Inner projections for two particles on a sphere, with dipolar repulsion

Two spin-½ fermions on the surface of a sphere in ℝ³ have H = −½(∇₁² + ∇₂²) + V, with V = 10/r³ along the chord r, for unit radius. E is the lowest level of symmetry ³P°, whose states are functions of r times z₁ − z₂.

Bounds are rounded outwards (lower ones down, upper ones up). Gaps come from the printed numbers.

Write the state as f(r) times the free state with orbital momenta 0 and 1. On f, H = 1 + K + V, and means ⟨…⟩ have the weight r³ on [0, 2]. Here Krᵏ = ¼k(k + 4) rᵏ − k(k + 2) rᵏ⁻², so Kr = −3/r + (5/4)r and Kr² = −8 + 3r². Its levels are 0, 3, 8, … ⟨Krᵏ⟩ = 0 and ⟨r⟩ = 8/5 give ⟨r⁻¹⟩ = 2/3, ⟨r²⟩ = 8/3, ⟨r³⟩ = 32/7, ⟨r⁴⟩ = 8, ⟨r⁵⟩ = 128/9, ⟨r⁶⟩ = 128/5 and ⟨r⁷⟩ = 512/11.

Schwarz's inequality gives V ≥ |g⟩⟨g|/⟨g²/V⟩ for any g. Choosing g = (K − ε)f makes this weaker repulsion solvable: it lifts as many of K's levels above ε as the quadratic form G = ⟨fg⟩ + ⟨g²/V⟩ has negative directions. Try f = 1, with Kf = 0 and 1/V = r³/10:
⟨r³f²⟩ = ⟨r³⟩ = 32/7.
So G = (16/35)ε² − ε, negative from 0 to 2.188. Hence E − 1 ≥ 2.187.

At ε = 2.316, one level must be lifted:
f = 1 + 1.6r − 7.7r²
g = −4.8/r + 59.284 − 1.7056r − 5.2668r²
⟨fg⟩ ≈ ⟨−4.8/r + 51.604 + 130.1088r − 464.4826r² + 4.70624r³ + 40.55436r⁴⟩ ≈ −636.093
⟨g²/V⟩ ≈ ⟨2.304r − 56.91264r² + 353.0966r³ − 15.16683r⁴ − 62.15649r⁵ + 1.796611r⁶ + 2.773918r⁷⟩ ≈ 635.844.
G ≈ −0.249 < 0, so E − 1 ≥ 2.316. Bazley's projection on 1, 2, 4, 8 and 16 of K's eigenfunctions gives 2.187, 2.31656, 2.31693, 2.3173201 and 2.317328044.

Building f from the first n of 1, r, r², …, with Rayleigh–Ritz in the same, encloses E − 1. Gaps are relative to V's shift of this level, about 2.32.
n | lower | upper | gap | time
2 | 2.28 | 2.46 | 7.8% | 10 ms
3 | 2.3167 | 2.3178 | 0.047% | 10 ms
4 | 2.31730 | 2.31755 | 0.011% | 10 ms
6 | 2.317322 | 2.317336 | 0.00060% | 20 ms
8 | 2.31732800 | 2.31732837 | 1.6×10⁻⁵% | 30 ms
12 | 2.3173280481 | 2.3173280502 | 9.1×10⁻⁸% | 60 ms
So 3.3173280481 ≤ E ≤ 3.3173280502.